Raising a lower bound a few pairs of Majorana operators at a time: one C=N bond of the molecule CC(=O)OC=N with its O4–C5–N–H11 dihedral at 0°

The molecule C₃H₅NO₂ (SMILES CC(=O)OC=N, with its heavy atoms numbered from the left), with its O4–C5–N–H11 dihedral at 0°. Bond lengths in Å: C5–N 1.24. We keep 4 electrons in 4 atom-centred combinations of RHF/6-31G orbitals, and freeze the other 42. They are 1 = sp(C5→N), 2 = sp(N→C5), 3 = p(C5), 4 = p(N).

Let a_p and b_p remove an up and a down electron from orbital p, and E_pq = a_p†a_q + b_p†b_q. Then H = Σ h_pq E_pq + ½ Σ (pq|rs) (E_pq E_rs − δ_qr E_ps) is defined by these rounded integrals, with h_pq = h_qp and (pq|rs) = (qp|rs) = (rs|pq). Any others are set to zero. That can drop small repulsion integrals, apart from their mean field, which we add to h. With that and the rounding, this H is only a model of the active space. Energies are in millihartree.
h11 = −2071, h22 = −2417, h33 = −1756, h44 = −2001, h12 = −760, h34 = −159
(11|11) = 826, (11|22) = 594, (11|33) = 629, (11|44) = 443, (22|22) = 1006, (22|33) = 431, (22|44) = 728, (33|33) = 623, (33|44) = 355, (44|44) = 712
(12|12) = 17, (13|13) = 81, (14|14) = 5, (23|23) = 2, (24|24) = 82, (34|34) = 6
(11|12) = 37, (11|34) = −2, (22|12) = 18, (22|34) = −7, (33|12) = 11, (33|34) = −8, (44|12) = −2, (44|34) = −12
(12|34) = 6, (13|14) = 10, (13|23) = 5, (13|24) = 24, (14|23) = 3, (14|24) = 7, (23|24) = 5

Number the spin orbitals so that c_p = a_p and c_(p+4) = b_p. Take the Majorana operators x_j = c_j† + c_j and w_j = c_j† − c_j, the second without its usual factor of i, to keep everything real. They all anticommute, and x_j† = x_j, w_j† = −w_j, x_j² = 1 and w_j² = −1. The occupation of spin orbital j is (1 − x_j w_j)/2. Then H is the average of this sum and its image under the exchange of up and down, j ↔ j + 4:
−4369.75 + 43.5 x1w1 + 729.5 x1w2 − 729.5 w1x2 + 211.5 x2w2 + 74 x3w3 + 185.5 x3w4 − 185.5 w3x4 + 165.5 x4w4 + 288.5 x1w1x2w2 + 274 x1w1x3w3 − 6 x1w1x3w4 + 6 x1w1w3x4 + 219 x1w1x4w4 + 206.5 x1w1x5w5 + 18.5 x1w2x5w5 − 18.5 w1x2x5w5 + 297 x1w1x6w6 + 314.5 x1w1x7w7 − x1w1x7w8 + x1w1w7x8 + 221.5 x1w1x8w8 − 10.5 x1x2w3w4 + 3 x1w2x3w3 + 1.5 x1w2x3w4 + 9 x1w2w3x4 − 4.5 x1w2x4w4 + 4.25 x1w2x5w6 − 8.5 x1w2w5x6 + 9 x1w2x6w6 + 5.5 x1w2x7w7 + 3 x1w2x7w8 − 3 x1w2w7x8 − x1w2x8w8 + 20.25 x1w3x5w7 + 5 x1w4x5w7 − 40.5 x1w3w5x7 − 5 w1x4x5w7 + 2.5 x1w3x6w7 + 12 x1w3x6w8 − 2.5 x1w3w6x7 − 12 x1w3w6x8 + 1.25 x1w4x5w8 − 5 x1w4w5x7 − 2.5 x1w4w5x8 + 1.5 x1w4x6w7 + 3.5 x1w4x6w8 − 1.5 x1w4w6x7 − 3.5 x1w4w6x8 − 3 w1x2x3w3 + 9 w1x2x3w4 + 1.5 w1x2w3x4 + 4.5 w1x2x4w4 + 4.25 w1x2w5x6 − 9 w1x2x6w6 − 5.5 w1x2x7w7 − 3 w1x2x7w8 + 3 w1x2w7x8 + w1x2x8w8 − 10.5 w1w2x3x4 + 20.25 w1x3w5x7 + 5 w1x4w5x7 − 2.5 w1x3x6w7 − 12 w1x3x6w8 + 2.5 w1x3w6x7 + 12 w1x3w6x8 + 1.25 w1x4w5x8 − 1.5 w1x4x6w7 − 3.5 w1x4x6w8 + 1.5 w1x4w6x7 + 3.5 w1x4w6x8 + 214.5 x2w2x3w3 − 6 x2w2x3w4 + 6 x2w2w3x4 + 323 x2w2x4w4 + 251.5 x2w2x6w6 + 215.5 x2w2x7w7 − 3.5 x2w2x7w8 + 3.5 x2w2w7x8 + 364 x2w2x8w8 + 0.5 x2w3x6w7 + 2.5 x2w4x6w7 − x2w3w6x7 − 2.5 w2x4x6w7 + 20.5 x2w4x6w8 − 2.5 x2w4w6x7 − 41 x2w4w6x8 + 0.5 w2x3w6x7 + 2.5 w2x4w6x7 + 20.5 w2x4w6x8 + 174.5 x3w3x4w4 + 155.75 x3w3x7w7 − 4 x3w4x7w7 + 4 w3x4x7w7 + 177.5 x3w3x8w8 + 1.5 x3w4x7w8 − 3 x3w4w7x8 − 6 x3w4x8w8 + 1.5 w3x4w7x8 + 6 w3x4x8w8 + 178 x4w4x8w8

E₀ is the lowest energy of this finite-basis H for N↑ = 2 up and N↓ = 2 down electrons. ⟨H⟩ is linear in the moments, the expectation values of products of Majorana operators. As H is real, we can take the state to be real. Then products that are minus their own adjoint have moment zero, and so do those that change N↑ by an odd number. We also average the state over the exchange, so that images have the same moment. Minimizing ⟨H⟩ over all values of the moments that meet a chosen set of necessary conditions is a semidefinite program, and gives a lower bound (the moment or sum-of-squares hierarchy, or bootstrap).

The conditions that we impose are:
- Box bounds: every moment is within ±1.
- The square O†O has ⟨O†O⟩ ≥ 0 for every real combination O of the operators in a chosen basis, so that their moment matrix ⟨A†B⟩ is positive semidefinite. The basis can hold 1 and any product of two Majorana operators. The matrix has two blocks: mixed, for those that change N↑ by one, and same-spin, for the others. A moment enters the program when it first appears in H or in a condition, so a larger basis can bring new unknowns. So we test a candidate on the known part of its matrix, leaving out the operators whose products with it are new moments.
- Sum rules: ⟨(2N↑ − 4)P⟩ = ⟨(2N↓ − 4)P⟩ = 0 for every operator P that the basis can hold, where 2N↑ = 4 − x1w1 − x2w2 − x3w3 − x4w4 and 2N↓ = 4 − x5w5 − x6w6 − x7w7 − x8w8.

This H is small enough to diagonalize, so we do that first. To make a trial state, we take the main kets of the exact lowest state, and optimize and round their amplitudes. This trial state, which we don't normalize, gives an upper bound. Its kets give the occupations of the spin orbitals, whose creators stand in that order.
ψ = 50|01011010⟩ + 50|10100101⟩ + 48|01010110⟩ + 48|01100101⟩ + 47|10010110⟩ + 47|01101001⟩ + 39|10011001⟩ + 39|01011001⟩ + 39|10010101⟩ + 38|10011010⟩ + 38|10101001⟩ + 34|01100110⟩ + 33|01010101⟩ + 28|01101010⟩ + 28|10100110⟩ + 18|10101010⟩ + 3|00111100⟩ + 3|11000011⟩
Its energy is U ≈ −6712.514. By the gap we mean U minus the lower bound, and by a gain or loss a rise or fall of the lower bound. We also use E₀ to judge our progress and decide when to stop.

We start with these operators in the basis:
Block same-spin: all but x1x2, x1x3, x1x4, w1w2, w1w3, w1w4, x2x3, x2x4, w2w3, w2w4, x3x4, w3w4, x5x6, x5x7, x5x8, w5w6, w5w7, w5w8, x6x7, x6x8, w6w7, w6w8, x7x8 and w7w8
The bound is then −7033.

At each step we look for single operators or small groups that would rule out the current minimizer, and shortlist them, mainly by cheap estimates that use ψ. We try each candidate by solving again, and keep the one that raises the bound most per operator. Those that we show or work through are picked afterwards: the winner, and a sample that favours large gains and violations. Choices are made before rounding, and ties or very near ties are broken arbitrarily. Gains, losses and computed bounds follow from the rounded gaps, so a very small gain or loss shows as zero. Moments, matrix entries, weights and other diagnostics are each rounded from unrounded values, so they can disagree in the last digits, or show as zero when small. Numbers are computed in floating point unless they are called proved. Proved bounds are rounded outwards, and the windows between them come from the printed numbers. By the minimizer we mean the optimal moments, taken near their analytic centre if they aren't unique.

The dual solution is a certificate: it writes ⟨H⟩ as the bound plus nonnegative terms, such as weighted squares. A term's slack is its value in ψ, so the slacks add up to the gap and show where the bound, or ψ, falls short. In a tight certificate, an operator's square can therefore have a large weight only if the operator nearly annihilates ψ. A certificate's split into squares isn't unique, so squares that we quote in different places can come from different splits. If a square averages to −v at the minimizer, forcing it up to zero should raise the bound by about kv²/2, where k is its stiffness. A new operator often gains more than that, since it allows other squares too. One extra solve gives the stiffness of every square: 1/k = gᵀ(∇²Φ)⁻¹g, where g is the gradient of that average with respect to the independent moments, and Φ = −μ Σ log det is the interior-point solver's barrier, summed over the blocks and scalar inequalities, at the central path's point with μ = gap/200.

Step 1. The gap is 320. We try 29 candidates, and show 11.
Terms with most slack, taking at most one from each block: the square of x2w2 + x6w6 + 0.91 x4w4 + 0.91 x8w8 + … with weight 77 has 187.
(a) The minimizer has ⟨x1w1x5w5⟩ = −0.99 (−0.10 in ψ) and ⟨w1x2⟩ = 1.00. For O = x1w1 + 0.7 x1x2 + 0.7 x5w5,
⟨O†O⟩ = 1.98 − 1.4⟨w1x2⟩ + 1.4⟨x1w1x5w5⟩ = 1.98 − 1.40 − 1.39 = −0.81, against 0.47 in ψ.
Adding x1x2 would give the enlarged matrix the lowest eigenvalue −0.68, whose eigenvector's square has stiffness 320, which suggests a gain of 74. It gains 152.
(b) The minimizer has ⟨x1w2⟩ = −1.00. For O = x5w5 + 0.7 x1w1 − 0.7 w5w6,
⟨O†O⟩ = 1.98 + 1.4⟨x1w1x5w5⟩ + 1.4⟨x1w2⟩ = 1.98 − 1.39 − 1.40 = −0.81, against 0.47 in ψ.
Adding w5w6 would give eigenvalue −0.68 and stiffness 320, so we expect 74. It gains 152.
Gains from other candidates: x2x4 → 0; x3x4 → 120; x5x6 → 152; x5x7 → 0; x6x7 → 28; x6x8 → 0; x1x5, x2w5 and w2x5 → 59; x1w5, x2x5 and w2w5 → 59; x2x5, x2w6 and w2w5 → 59.
We keep x1x2. To see why x1x2 and x2w2 go together, note that x1x2|01100101⟩ = x2w2|10100101⟩. These kets have amplitudes 48 and 50 in ψ, so they cancel in x1x2 − 0.96 x2w2. Its square averages to 0.033 in ψ, against 1.0 for x1x2 alone. The new certificate has x1x2 in the square of x1x2 − 0.59 x2w2 + 0.41 x1w1 − 0.16 x4w4 + …, with weight 685, and its cross terms with x1x2 supply −568 of the coefficient −729.5 of ⟨w1x2⟩ in ⟨H⟩.

Step 2. The gap is 168.2. We try 25 candidates, and show 9.
Terms with most slack: the square of x4w4 + x8w8 + 0.81 x2w2 − 0.6 x1x2 + … with weight 72 has 84.
(a) The minimizer has ⟨x3w3x7w7⟩ = −0.98 (−0.32 in ψ) and ⟨w3x4⟩ = 1.00. For O = x3w3 + 0.7 x3x4 + 0.7 x7w7,
⟨O†O⟩ = 1.98 − 1.4⟨w3x4⟩ + 1.4⟨x3w3x7w7⟩ = 1.98 − 1.40 − 1.37 = −0.79, against 0.23 in ψ.
Adding x3x4 would bring in the new moment ⟨x1x2x3x4⟩, and give eigenvalue −0.68 and stiffness 2100, so we expect 486, except that a gain can't exceed the gap. It gains 104.3.
(b) For O = w3w7 + 0.7 x3x7 + 0.7 w3x8,
⟨O†O⟩ = 1.98 + 1.4⟨x3w3x7w7⟩ − 1.4⟨w3x4⟩ = 1.98 − 1.37 − 1.40 = −0.79, against 0.23 in ψ.
Adding x3x7, w3w7 and w3x8 would give eigenvalue −0.40 and stiffness 2500, so we expect 200, except that a gain can't exceed the gap. They gain 72.9.
Gains from other candidates: x1x4 → 27.5; w1w3 → 0.3; w3w4 → 104.3; w5w7 → 0.3; w5w8 → 27.5; x7x8 → 104.3; w7w8 → 104.3.
We keep x3x4. Note that x3x4|10010101⟩ = x4w4|10100101⟩. These kets have amplitudes 39 and 50 in ψ, so they cancel in x3x4 − 0.78 x4w4. Its square averages to 0.16 in ψ, against 1.0 for x3x4 alone. The new certificate has x3x4 in the square of x4w4 − 0.92 x3x4 + 0.55 x2w2 + 0.45 x1w1 + …, with weight 178.

Step 3. The gap is 63.9. We try 24 candidates, and show 7.
Terms with most slack: the square of x1w3 − w1x3 + x5w7 − w5x7 + … with weight 3.7 has 56.
(a) The minimizer has ⟨x2w4w6x8⟩ = 0.58 (0.02 in ψ; coefficient −41 in ⟨H⟩, counting every term with this moment), ⟨w2x4w6x8⟩ = −0.48 (−0.02 in ψ; coefficient 20.5 in ⟨H⟩), ⟨x1w2⟩ = −0.98 and ⟨x2w2x4w4⟩ = −0.06. For O = w2x4 + 0.8 x1x4 − 0.5 x6w8 + 0.4 w6x8,
⟨O†O⟩ = 2.05 + 1.6⟨x1w2⟩ − ⟨x2w4w6x8⟩ + 0.8⟨w2x4w6x8⟩ − 0.4⟨x2w2x4w4⟩ = 2.05 − 1.57 − 0.58 − 0.38 + 0.02 = −0.46, against 0.45 in ψ.
Adding x1x4 would give eigenvalue −0.48 and stiffness 450, so we expect 52. It gains 22.5.
(b) The minimizer has ⟨w1x2⟩ = 0.98. For O = x2w4 + 0.9 w1w4 − 0.5 w6x8,
⟨O†O⟩ = 2.06 − 1.8⟨w1x2⟩ − ⟨x2w4w6x8⟩ = 2.06 − 1.76 − 0.58 = −0.28, against 0.27 in ψ.
Adding w1w4 would give eigenvalue −0.48 and stiffness 450, so we expect 52. It gains 22.5.
Gains from other candidates: x2x3 → 22.3; w2w4 → 0.3; x5x8, x6x7 and w6w7 → 52.8; w5w8 → 22.5; w2w5, w2x6 and x4w8 → 0.0.
We keep x1x4. Note that x1x4|01100101⟩ = −w2x4|10100101⟩. These kets have amplitudes 48 and 50 in ψ, so they cancel in x1x4 + 0.96 w2x4. Its square averages to 0.033 in ψ, against 1.0 for x1x4 alone. The new certificate has x1x4 in the square of x1x4 + 0.88 w2x4 − 0.17 x6w8 + 0.14 x1w3 + …, with weight 78, and its cross terms with x1x4 supply 138 of the coefficient 729.5 of ⟨x1w2⟩ in ⟨H⟩.

Step 4. The gap is 41.4. We try 22 candidates, and show 10.
Terms with most slack: the square of x1x4 + 0.72 w2x4 + 0.32 x1w3 − 0.32 w1x3 + … with weight 40 has 31.
(a) The minimizer has ⟨x1x2x3x4⟩ = −0.118 (−0.08 in ψ; coefficient 0 in ⟨H⟩), ⟨x1x2w3w4⟩ = 0.063 (0.077 in ψ; coefficient −10.5 in ⟨H⟩), ⟨w1x2⟩ = 0.981 and ⟨x3w3x4w4⟩ = −1. For O = x3x4 + 0.9 w3w4 − 0.7 x1w1 − 0.7 x1x2,
⟨O†O⟩ = 2.79 + 1.8⟨x3w3x4w4⟩ + 1.4⟨x1x2x3x4⟩ + 1.26⟨x1x2w3w4⟩ − 0.98⟨w1x2⟩ = 2.790 − 1.800 − 0.165 + 0.079 − 0.961 = −0.057, against 0.018 in ψ.
Adding w3w4 would give eigenvalue −0.035 and stiffness 88, so we expect 0.1. It gains 0.0.
(b) The minimizer has ⟨x2w4x6w8⟩ = −1.00 (−0.02 in ψ; coefficient 20.5 in ⟨H⟩). For O = w4x6 + 0.7 x2w8 + 0.7 w4w5,
⟨O†O⟩ = 1.98 + 1.4⟨x2w4x6w8⟩ − 1.4⟨w1x2⟩ = 1.98 − 1.40 − 1.37 = −0.79, against 0.57 in ψ.
Adding x2w8, w4w5 and w4x6 would give eigenvalue −0.40 and stiffness 530, so we expect 42, except that a gain can't exceed the gap. They gain 11.6.
Gains from other candidates: w1w2 → 1.1; w1w3 → 0.3; w1w4 → 23.6; x2x3 → 28.4; x5x7 → 0.2; x6x8 → 0.3; w6w7 → 1.9; w1x6, x2x6 and w4w8 → 11.6.
We keep x2x3. Note that x2x3|01100101⟩ = −w1x3|10100101⟩. These kets have amplitudes 48 and 50 in ψ, so they cancel in x2x3 + 0.96 w1x3. Its square averages to 0.033 in ψ, against 1.0 for x2x3 alone. The new certificate has x2x3 in the square of x2x3 + 0.83 w1x3 − 0.63 x1x4 − 0.31 w2x4 + …, with weight 119, and its cross terms with x2x3 supply −198 of the coefficient −729.5 of ⟨w1x2⟩ in ⟨H⟩.

Step 5. The gap is 12.97. We try 19 candidates, and show 9.
The off-diagonal moments that lower the minimizer's energy most, relative to ψ, are ⟨x2w4x6w8⟩ = −0.26 (−0.02 in ψ; coefficient 20.5 in ⟨H⟩), ⟨x1w3x5w7⟩ = −0.26 (−0.02 in ψ; coefficient 20.25 in ⟨H⟩) and ⟨w2x4w6x8⟩ = −0.10 (−0.02 in ψ; coefficient 20.5 in ⟨H⟩).
add | lowest eigenvector of the enlarged matrix | eigenvalue −v | eigenvector's square in ψ | k | kv²/2 | gain
x1x3 | 0.5 x1x3 + 0.5 w2x3 + 0.4 x1w4 − 0.3 x6w7 + … | −0.45 | 0.73 | 0.40 | 0.04 | 0.11
x1x3, w1w3, x2x4 | 0.4 w1x4 + 0.4 x2w3 − 0.3 w2x3 − 0.3 x1x3 + … | −0.68 | 0.61 | 0.36 | 0.08 | 0.41
w1w4 | 0.5 w1w4 + 0.5 x2w4 + 0.3 x6w8 − 0.2 x1w4 + … | −0.11 | 0.68 | 1.2 | 0.01 | 1.93
x2x4 | 0.5 x2x4 + 0.5 w1x4 + 0.4 x2w3 − 0.3 x5w8 + … | −0.45 | 0.73 | 0.43 | 0.04 | 0.25
w2w3 | 0.5 w2w3 + 0.5 x1w3 + 0.3 x5w7 + 0.2 x2w3 + … | −0.11 | 0.68 | 0.94 | 0.01 | 1.83
w5w8 | 0.5 w5w8 + 0.5 x6w8 + 0.3 x2w4 − 0.2 x5w8 + … | −0.11 | 0.67 | 1.3 | 0.01 | 1.40
w6w7 | 0.5 w6w7 + 0.5 x5w7 + 0.3 x1w3 + 0.2 x6w7 + … | −0.11 | 0.67 | 0.9 | 0.01 | 1.34
x1x5, x1w6, w3w7 | 0.7 x1x5 + 0.7 x1w6 + 0.2 w3w7 | −0.017 | 0.045 | 1800 | 0.26 | 0.19
x1x5, w2x5, w3w7 | 0.7 x1x5 + 0.7 w2x5 + 0.2 w3w7 | −0.017 | 0.045 | 1800 | 0.26 | 0.19
We keep w1w4. Note that w1w4|01100101⟩ = −x2w4|10100101⟩. These kets have amplitudes 48 and 50 in ψ, so they cancel in w1w4 + 0.96 x2w4. Its square averages to 0.033 in ψ, against 1.0 for w1w4 alone. The new certificate has w1w4 in the square of w2x4 + 0.87 x1x4 − 0.84 x2w4 − 0.56 w1w4 + …, with weight 70.

Step 6. The gap is 11.04. We try 20 candidates, and show 12.
(a) The minimizer has ⟨x1w3x5w7⟩ = −0.24 (−0.02 in ψ; coefficient 20.25 in ⟨H⟩), ⟨x1w2⟩ = −0.981, ⟨x1w2w3x4⟩ = −0.91 and ⟨x1w3w6x8⟩ = −0.08. For O = x1w3 + 0.9 w2w3 + 0.7 x5w7 − 0.5 w6x8,
⟨O†O⟩ = 2.55 + 1.8⟨x1w2⟩ + 1.4⟨x1w3x5w7⟩ − ⟨x1w3w6x8⟩ + 0.7⟨x1w2w3x4⟩ = 2.550 − 1.766 − 0.336 + 0.080 − 0.637 = −0.109, against 0.12 in ψ.
Adding w2w3 would bring in the new moment ⟨w1w2w3w4⟩, and give eigenvalue −0.077 and stiffness 3.4, so we expect 0.01. It gains 0.85.
(b) The minimizer has ⟨x1w3x5w7⟩ = −0.236 (−0.02 in ψ; coefficient 20.25 in ⟨H⟩). For O = x1x5 + w2x5 + 0.2 w3w7,
⟨O†O⟩ = 2.04 + 2⟨x1w2⟩ + 0.4⟨x1w3x5w7⟩ = 2.0400 − 1.9620 − 0.0944 = −0.0164, against 0.064 in ψ.
Adding x1x5, w2x5 and w3w7 would give eigenvalue −0.0086 and stiffness 1700, so we expect 0.06. They gain 0.05.
Gains from other candidates: x1x3 → 0.19; x1x3, w1w3 and x2x4 → 0.59; x1x3, x2x4 and w2w4 → 0.75; x2x4 → 0.36; w2w4 → 0.31; w3w4 → 0.27; x5x7 → 0.16; x5x7, x6x8 and w6w8 → 0.64; x6x8 → 0.30; w6w7 → 0.66.
We keep w2w3. The new certificate has w2w3 in the square of w1x3 − 0.93 x1w3 + 0.9 x2x3 − 0.58 w2w3 + …, with weight 39.

Step 7. The gap is 10.19. We try 15 candidates, and show 8.
Terms with most slack: the square of x1x4 − 0.94 x2x3 + 0.7 w2x4 − 0.64 w1x3 + … with weight 87 has 2.9.
(a) The minimizer has ⟨w1x4w5x8⟩ = −0.94 (0.02 in ψ; coefficient 1.25 in ⟨H⟩) and ⟨w1x2⟩ = 0.98. For O = w1x4 + 0.7 x2x4 + 0.7 w5x8,
⟨O†O⟩ = 1.98 − 1.4⟨w1x2⟩ + 1.4⟨w1x4w5x8⟩ = 1.98 − 1.37 − 1.32 = −0.71, against 0.64 in ψ.
Adding x2x4 would give eigenvalue −0.57 and stiffness 0.39, so we expect 0.06. It gains 0.43.
(b) For O = w1w5 + 0.7 x2w5 + 0.7 x4x8,
⟨O†O⟩ = 1.98 − 1.4⟨w1x2⟩ + 1.4⟨w1x4w5x8⟩ = 1.98 − 1.37 − 1.32 = −0.71, against 0.64 in ψ.
Adding w1w5, x2w5 and x4x8 would give eigenvalue −0.36 and stiffness 1.8, so we expect 0.12. They gain 0.00. The new minimizer satisfies this square mainly by moving ⟨w1x4w5x8⟩ from −0.94 to −0.20.
Gains from other candidates: x1x3 → 0.31; w1w2 → 0.40; w2w4 → 0.40; w3w4 → 0.90; w5w6 and x7x8 → 0.40; w5w7 → 0.21.
We keep w3w4.

Step 8. The gap is 9.29. We try 16 candidates, and show 11.
(a) The minimizer has ⟨w1x4w5x8⟩ = −0.61 (0.02 in ψ; coefficient 1.25 in ⟨H⟩) and ⟨w1x2⟩ = 0.98. For O = w1x4 + 0.8 x2x4 + 0.5 w5x8,
⟨O†O⟩ = 1.89 − 1.6⟨w1x2⟩ + ⟨w1x4w5x8⟩ = 1.89 − 1.57 − 0.61 = −0.29, against 0.34 in ψ.
Adding x2x4 would give eigenvalue −0.35 and stiffness 1.1, so we expect 0.07. It gains 0.44.
(b) The minimizer has ⟨w2x3w6x7⟩ = −0.63 (0.02 in ψ; coefficient 0.5 in ⟨H⟩) and ⟨x1w2⟩ = −0.98. For O = w6x7 + 0.8 x5x7 + 0.5 w2x3,
⟨O†O⟩ = 1.89 + 1.6⟨x1w2⟩ + ⟨w2x3w6x7⟩ = 1.89 − 1.57 − 0.63 = −0.31, against 0.34 in ψ.
Adding x5x7 would bring in 7 new moments, and give eigenvalue −0.35 and stiffness 1.0, so we expect 0.06. It gains 0.23.
Gains from other candidates: x1x3 → 0.34; x1x3, w1w3 and w2w4 → 0.73; x1x3, x2x4 and w2w4 → 0.87; w1w3 → 0.34; w1w3, x2x4 and w2w4 → 0.86; w2w4 → 0.43; x5x7, x6x8 and w6w8 → 0.70; x6x8 → 0.33; w1w5, x2w5 and x4x8 → 0.00.
We keep x2x4. The new certificate has x2x4 in the square of w1x3 − 0.97 x1w3 − 0.74 x2w4 + 0.23 x2x4 + …, with weight 39.

Step 9. The gap is 8.85. We try 13 candidates, and show 10.
(a) The minimizer has ⟨x1w4x5w8⟩ = −0.93 (0.02 in ψ; coefficient 1.25 in ⟨H⟩) and ⟨x1w2⟩ = −0.98. For O = w4x5 + 0.7 x1w8 + 0.7 w4w6,
⟨O†O⟩ = 1.98 + 1.4⟨x1w4x5w8⟩ + 1.4⟨x1w2⟩ = 1.98 − 1.30 − 1.37 = −0.69, against 0.64 in ψ.
Adding x1w8, w4x5 and w4w6 would give eigenvalue −0.35 and stiffness 2.5, so we expect 0.15. They gain 0.15.
(b) For O = x1w4 + 0.7 w2w4 + 0.7 x5w8,
⟨O†O⟩ = 1.98 + 1.4⟨x1w2⟩ + 1.4⟨x1w4x5w8⟩ = 1.98 − 1.37 − 1.30 = −0.69, against 0.64 in ψ.
Adding w2w4 would give eigenvalue −0.55 and stiffness 0.50, so we expect 0.08. It gains 0.38.
Gains from other candidates: x1x3 → 0.25; w1w3 → 0.04; x5x7 → 0.20; w6w8 → 0.31; x1x5, x1w6 and w4w8 → 0.15; x1x5, w2x5 and w4w8 → 0.15; x1w8, w2w8 and w4x5 → 0.15; w2x5, w2w6 and x3x7 → 0.05.
We keep w2w4.

Step 10. The gap is 8.47. We try 11 candidates, and show 7.
Off the diagonal, the energy is lowered most by ⟨x2w4x6w8⟩ = −0.13 (−0.02 in ψ; coefficient 20.5 in ⟨H⟩), ⟨x1w3x5w7⟩ = −0.13 (−0.02 in ψ; coefficient 20.25 in ⟨H⟩), ⟨w2x4w6x8⟩ = −0.12 (−0.02 in ψ; coefficient 20.5 in ⟨H⟩) and ⟨w1x3w5x7⟩ = −0.12 (−0.02 in ψ; coefficient 20.25 in ⟨H⟩).
Gains from some candidates: x1x3 → 0.05; w1w2 → 0.06; w1w3 → 0.04; x5x7 → 0.03; w5w6 and w7w8 → 0.03; w5w7 → 0.03; x1w6, w2w6 and x3x7 → 0.00.
A larger group can help where its members can't. So when progress is slow, we may also add many of a block's operators at once, and repeatedly drop those that the certificate needs least. Of the groups along the way that are small enough for one step (never over 14) and keep over 15% of the gain that the pruning starts with, we take the one that gains most per operator. Blocks that lack fewer than four operators are left out. A dash means that the operators added gain too little to be worth pruning, or that pruning left no such group. In block mixed the pruning starts from only 40 of the missing operators.
block | missing operators | gain from all | group left by pruning | its gain | per operator
same-spin | 15 | 0.32 | w1w2, x5x7, w5w7, x6x8, w6w8 | 0.31 | 0.062
mixed | 64 | 3.80 | w1w5, w1x6, w1w7, w1x8, x2w5, x2x6, x2w7, x2x8 | 0.50 | 0.063
We keep w1w5, w1x6, w1w7, w1x8, x2w5, x2x6, x2w7 and x2x8.

Step 11. The gap is 7.97. We try 42 candidates, and show 6.
Gains from some candidates: x1x3 → 0.09; w1w2 → 0.23; w1w3 → 0.04; w5w6 and x7x8 → 0.04; x1w5, w1x5 and x2x5 → 0.13; w1x5, x2x5 and x2w6 → 0.08.
We again add many operators at once and prune them. In block mixed the pruning starts from only 40 of the missing operators.
block | missing operators | gain from all | group left by pruning | its gain | per operator
same-spin | 15 | 0.51 | – | – | –
mixed | 56 | 3.30 | x3x8, w3w7, w3x8, x4w7, x4x8, w4x7, w4w8 | 1.96 | 0.28
We keep x3x8, w3w7, w3x8, x4w7, x4x8, w4x7 and w4w8.

At step 9 we also tried adding many operators at once and pruning them, but got no better small group. With 24 operators added, the bound is −6718.52 and the gap is 6.01. We stop here to keep the program small.

Gains from completing one block: same-spin → 0.63; mixed → 1.34.
Putting every allowed operator into the basis would leave a gap of 2.224.

To see which of the first 10 choices still matter, we take each out of the final basis in turn:
operators | gain when added | loss if removed now
x1x2 | 152 | 135.0
x3x4 | 104.3 | 2.20
x1x4 | 22.5 | 4.00
x2x3 | 28.4 | 3.84
w1w4 | 1.93 | 0.78
w2w3 | 0.85 | 1.35
w3w4 | 0.90 | 0.64
x2x4 | 0.44 | 0.03
w2w4 | 0.38 | 0.39
w1w5, w1x6, w1w7, w1x8, x2w5, x2x6, x2w7, x2x8 | 0.50 | 0.69

The sum-of-squares certificate for the conditions that we chose, rounded to rational numbers and verified in exact arithmetic, proves E₀ ≥ −6718.53. These are some of its main squares:
weight | operator | slack
465 | x1x2 − 0.68 x2w2 + 0.34 x1w1 − 0.26 x4w4 + … | 1.1
128 | x4w4 + 0.64 x2w2 + 0.56 x1w1 + 0.49 w3w4 + … | 0.4
89 | w2x4 + 0.88 x1x4 − 0.8 x2w4 − 0.46 w1w4 + … | 1.7
77 | w1x3 − 0.88 x1w3 + 0.87 x2x3 − 0.54 w2w3 + … | 1.6
23 | x2w2 + 0.98 x1w1 + 0.82 x6w6 + 0.8 x5w5 + … | 0.1
8.8 | x4x8 + 0.86 w3x8 + 0.53 w4w8 + 0.31 x4w7 + … | 0.1

With the trial state, we have proved −6718.53 ≤ E₀ ≤ −6712.51, a window of 6.02. Our earlier diagonalization gave E₀ ≈ −6713.40, so the lower bound is off by 5.13 and the upper by 0.89.